Casimir bounds for Cu₆ as a triangle with a dangling site on each vertex

All 6 sites are Cu²⁺ (s = 1/2). H = Σ J Sᵢ·Sⱼ over 6 bonds (model values, cm⁻¹):
J = 40 on 1–2, 1–3, 2–3
J = 10 on 1–4, 2–5, 3–6
Bound E₀, the lowest of its 64 energies, by splitting H into solvable pieces.

Bounds are rounded outwards (lower ones down, upper ones up). Gaps, the slack and its shares come from the printed numbers.

If H is a sum of pieces, E₀ is at least the sum of their lowest eigenvalues. S(A) sums the spins on the sites A, so S(A)² = Σ s(s+1) + 2Σ Sᵢ·Sⱼ. Two such spins of sizes a and b, coupled to c (written a ⊗ b → c), have S(A)·S(B) = [c(c+1) − a(a+1) − b(b+1)]/2. Images are under the 6 symmetries generated by (2 3)(5 6) and (1 2)(4 5).

Minimizing each bond, E₀ ≥ −3×40×(1/2)×(1/2 + 1) − 3×10×(1/2)×(1/2 + 1) = −112.5. That would need S₁·S(2,3,4) = −3×0.75 = −2.25, below its minimum −1.25.

A star is a site with some of its neighbours. A linear program shares the couplings among stars:
  10 S₁·S(2,3,4) ≥ −10×(1/2)×(3/2 + 1) = −12.5; likewise S₂·S(1,3,5) and S₃·S(1,2,6)
  10 S₁·S(2,3) ≥ −10×(1/2)×(1 + 1) = −10; likewise S₂·S(1,3) and S₃·S(1,2)
Pairs in several pieces get their full J: 4×10 = 40 on 1–2 (and pairs equivalent by symmetry). So E₀ ≥ −3×12.5 − 3×10 = −67.5. No weights do better: ⟨Sᵢ·Sⱼ⟩ = −0.5 on 1–2, 1–3, 2–3; −0.25 on 1–4, 2–5, 3–6 obeys all such inequalities at this energy. But it makes S(1,2,3)² = 2.25 + 2×(−3×0.5) = −0.75, below its minimum 0.75.

Adding triangles:
  10 S₁·S(2,3,4) ≥ −10×(1/2)×(3/2 + 1) = −12.5; likewise S₂·S(1,3,5) and S₃·S(1,2,6)
  10 S(1,2,3)² ≥ 10×(1/2)×(3/2) = 7.5
Pairs in several pieces get their full J: 20 + 2×10 = 40 on 1–2 (and pairs equivalent by symmetry). Subtract the squares' s(s+1) terms, 30×0.75 = 22.5. So E₀ ≥ −3×12.5 + 7.5 − 22.5 = −52.5.

S(A)², S(B)² and S(A)·S(B) commute, so mixed pieces are solvable too, bonded or not:
  10 S₁·S(2,3,4) + (5/3) S(2,3,4)² is least at 1/2 ⊗ 3/2 → 1: 10×(−5/4) + (5/3)×(15/4) = −25/4 [3 images]
  (15/2) S(1,2,3)² ≥ (15/2)×(1/2)×(3/2) = 45/8
  −(10/3) S₄·S(2,3) + (5/6) S(2,3)² is least at 1/2 ⊗ 1 → 3/2: −(10/3)×(1/2) + (5/6)×2 = 0 [3 images]
Pairs in several pieces get their full J: 15 + 2×10 + 10/3 + 5/3 = 40 on 1–2; 10/3 − 10/3 = 0 on 1–5 (and pairs equivalent by symmetry). Subtract the squares' s(s+1) terms, (85/2)×(3/4) = 255/8. So E₀ ≥ −3×25/4 + 45/8 − 255/8 = −45.

Any state's mean energy bounds E₀ from above. A collinear state with 2, 3, 4 down frustrates 2–3 and gives −2×10 − 3×2.5 + 10 = −17.5. In a coupled state Sᵢ acts as gᵢS(A) (projection theorem), with g = 1 at first. Joining A to B adds the energy K times the product S(A)·S(B), where K = Σ J gᵢgⱼ over the bonds between them:
  Align S(2,4) to 1: g = 1/2.
  Align S(3,5) to 1: g = 1/2.
  S(3,5) with S₆, 1 ⊗ 1/2 → 1/2: product (0.75 − 2 − 0.75)/2 = −1, K = 10×(1/2) = 5, energy −5; g scales by (2 − 1)/0.75 = 4/3 and −1/3.
  S₁ with S(3,5,6), 1/2 ⊗ 1/2 → 1: product (2 − 0.75 − 0.75)/2 = 0.25, K = 40×(2/3) = 80/3, energy 20/3; g scales by 1/2 and 1/2.
  S(1,3,5,6) with S(2,4), 1 ⊗ 1 → 0: product (0 − 2 − 2)/2 = −2, K = 40×(1/2)×(1/2) + 10×(1/2)×(1/2) + 40×(1/3)×(1/2) + 10×(1/3)×(1/2) = 125/6, energy −125/3.
So E₀ ≤ −5 + 20/3 − 125/3 = −40, with S = 0.

method | certified E₀ | relative gap to −44.1227
6 bonds | ≥ −112.500 | 155%
+ 12 stars | ≥ −67.500 | 53%
+ 1 triangle | ≥ −52.500 | 19%
7 pieces as above | ≥ −45.000 | 2.0%
SDP, ⟨O†O⟩ ≥ 0 for O linear in the spins (4 moments, <0.1 s) | ≥ −67.501 | 53%
SDP, O quadratic (14 moments, <0.1 s) | ≥ −44.1228 | <0.001%
collinear | ≤ −17.500 | 60%
coupled | ≤ −40.000 | 9.3%
diagonalization (blocks ≤ 9, <0.1 s) | −44.1228 to −44.1227 | 0

Uncertified ⟨Sᵢ·Sⱼ⟩, averaged over images, in the ground state (coupled state in brackets): −0.237 (−0.222) on 1–2, −0.522 (−0.444) on 1–4. The last split's slack, −44.1227 + 45 = 0.8773, divides among its pieces by how far their means in that state (from unrounded correlations) exceed their minima:
piece | mean | minimum | share with images
7.5 S(1,2,3)² | 6.202 | 5.625 | 66%
10 S₁·S(2,3,4) + (5/3) S(2,3,4)² | −6.183 | −6.25 | 23%
−(10/3) S₄·S(2,3) + (5/6) S(2,3)² | 0.033 | 0 | 11%

Diagonalization finds S = 0 for the ground state. It puts other total spins, led by 1, above −39.207, so at least 4.9157 cm⁻¹ higher.